Bose–Bose mixture on the striped square lattice at filling 1/2 + 1/2

Each site of the infinite striped square lattice (rows of A sites alternate with rows of B sites) holds any number of bosons a and b, with n = n_a + n_b. An A site (1/2 of all) has 2 AA bonds and 2 AB bonds, and a B site has 2 AB bonds and 2 BB bonds.
H = −Σ_AA K_ij − 2 Σ_AB K_ij − Σ_BB K_ij + Σ u_i, with K_ij = a_i†a_j + ½b_i†b_j + h.c. and u = 20n_a(n_a − 1) + 20n_b(n_b − 1) + 30n_a n_b, to which B sites add 10n.
Bound e, the lowest energy per site at mean density ⟨n_a⟩ = 1/2 and ⟨n_b⟩ = 1/2.

Bounds and percentage ranges are rounded outwards (lower ends down, upper ends up), and the tail's coefficients down. Gaps and other percentages come from the printed numbers.

Anderson's bound writes H as a sum of overlapping cluster Hamiltonians h, each at least its lowest level. A chemical potential handles the density: replacing u by v = u − 11.89n_a − 13.51n_b shifts e by −12.7. Each h conserves N = Σ n, so small N can be diagonalized (levels at or near the minimum are rounded down, to certified floors). For the tail of large N, h is bounded by a sum of one-site floors, since K_ij ≤ κ_i + κ_j with κ = n_a + ½n_b, and minimizing over the composition gives u ≥ (35/2)n² − 20n before the shift on B. Of the coefficients of n_a and n_b, the lower is used for n.
An AA bond has h = −K₁₂ + (1/6)(v₁ + v₂). On |a, b⟩, |ab, 0⟩ (symmetrized) it is [−127/30, −3/2; −3/2, 23/30]. For N = 0…2 the lowest levels, with their (N_a, N_b), are 0, −2.982 (1, 0), −4.6502 (0, 2). For whole n the floor is (35/12)n² − 6.315n ≥ 2.4n − 5.7984 on each end, so h ≥ 2.4N − 11.5968, which is at least −4.3968 from N = 3 on.
An AB bond, from A to B, has h = −2K₁₂ + (1/3)v₁ + (1/3)v₂. On |0, ab⟩, |b, a⟩, |a, b⟩, |ab, 0⟩ it is [8.2, −1, −2, 0; −1, −77/15, 0, −2; −2, 0, −77/15, −1; 0, −2, −1, 23/15]. For N = 0…2 the lowest levels, with their (N_a, N_b), are 0, −4.9 (1, 0), −6.0528 (1, 1). For whole n the floor is (35/6)n² − 12.63n ≥ 5n − 11.927 on A and (35/6)n² − 9.2967n ≥ 5n − 8.4634 on B, so h ≥ 5N − 20.3904, which is at least −5.3904 from N = 3 on.
A BB bond has h = −K₁₂ + (1/6)(v₁ + v₂). On |a, b⟩, |ab, 0⟩ (symmetrized) it is [−0.9, −3/2; −3/2, 4.1]. For N = 0…2 the lowest levels, with their (N_a, N_b), are 0, −1.315 (1, 0), −1.3168 (0, 2). For whole n the floor is (35/12)n² − 4.6484n ≥ 5n − 7.6302 on each end, so h ≥ 5N − 15.2604, which is at least −0.2604 from N = 3 on.
So e ≥ 12.7 + 1/2 × (−4.6502) − 6.0528 + 1/2 × (−1.3168) ≥ 3.663.

For the star of bonds around an A site, let h be 0.72u − 13.97n_a − 14.24n_b at the centre, plus the mean of 0.1u − 2.65n_a − 2.73n_b − K over its 2 AA neighbours, plus the mean of 0.17u − 3.46n_a − 3.68n_b − 1.92K over its 2 AB neighbours. For N = 0…8 the lowest levels, with their (N_a, N_b), are 0, −14.284 (0, 1), −15.758 (1, 1), −17.125 (2, 1), −18.29 (3, 1), −19.1767 (3, 2), −19.131 (3, 3), −18.926 (4, 3), −17.747 (4, 4), and none is below −16.116 from there to N = 11. For whole n the floor is 12.6n² − 31.29n ≥ 3.2n − 21.89 on the centre, 0.875n² − 2.825n ≥ 3.2n − 10.2 on each of 2 tips and 1.4875n² − 3.54n ≥ 3.2n − 7.53 on each of 2 tips, so h ≥ 3.2N − 57.35, which is at least −18.95 from N = 12 on.
For the star of bonds around a B site, let h be 0.77u − 15.48n_a − 15.8n_b at the centre, plus the mean of 0.18u − 2.91n_a − 3.19n_b − 2.08K over its 2 AB neighbours, plus the mean of 0.06u − 0.59n_a − 0.68n_b − K over its 2 BB neighbours. For N = 0…8 the lowest levels, with their (N_a, N_b), are 0, −8.197 (0, 1), −9.995 (2, 0), −11.46 (1, 2), −11.571 (2, 2), −11.5807 (2, 3), −10.909 (3, 3), −10.077 (3, 4), −9.069 (4, 4), and none is below −7.698 from there to N = 12. For whole n the floor is 13.475n² − 26.26n ≥ 2n − 14.785 on the centre, 1.575n² − 4.295n ≥ 2n − 6.29 on each of 2 tips and 0.525n² − 1.095n ≥ 2n − 4.56 on each of 2 tips, so h ≥ 2N − 36.485, which is at least −10.485 from N = 13 on.
The stars add up to H with u replaced by u − 19.53n_a − 20.16n_b, so e ≥ 19.845 + 1/2 × (−19.1767) + 1/2 × (−11.5807) ≥ 4.466.

Trial states bound e from above. The best Gutzwiller product of one-site states that was found has n = 1. On-site energy 5 and hopping 0 give e ≤ 5.000. Products of clusters of 2 sites, holding 1/2 of the AB bonds, give 4.832. Those of 3 sites, holding 2/3 of the AB bonds, give 4.783.

In the table, a cluster's bonds first have equal weights within a class, each with its share of its ends. Then each u, n_a, n_b and bond gets its own weight. The chemical potential is optimized for every entry. Sectors up to the listed N are certified one by one, on symmetric states, which hold the lowest level by Perron–Frobenius. An asterisk means that the tail's floor is reached, so a higher N could do better. Gaps from the reweighted bounds to 4.783 are relative to T = 0.430, the size of the hopping energy in the cluster product.
clusters | sites | N ≤ | states in the largest sector | e ≥ (equal) | e ≥ (reweighted) | gap | seconds
bonds | 2, 2, 2 | 18 | 100 | 3.665 | 3.742 | 242% | 4
4-rings | 4 | 8 | 617 | 4.198 | 4.198 | 136% | 0.9
stars | 5, 5 | 11 | 7480 | 4.365 | 4.467* | 73% | 27

For the stars, leaving the weights of n, of u or of the bonds unoptimized gives 4.406, 4.404 or 4.467. With all weights free, also making equivalent sites agree on every P(n) up to n = 4 gives 4.470. Thus 4.470 ≤ e ≤ 4.783, and the Gutzwiller bound is too high by 50% to 124% of T.

With the hopping scaled by s, using reweighted 4-rings:
s | e ≥ | Gutzwiller e ≤
1/4 | 4.949 | 5.000
1/2 | 4.799 | 5.000
3/4 | 4.548 | 5.000
5/4 | 3.751 | 4.958
3/2 | 3.216 | 4.686
2 | 1.915 | 3.689
As e is concave in s, the true hopping energy at s = 1 is at least (1.915 − 4.783)/1 = −2.868 and at most (4.783 − 4.949)/0.75 < −0.221.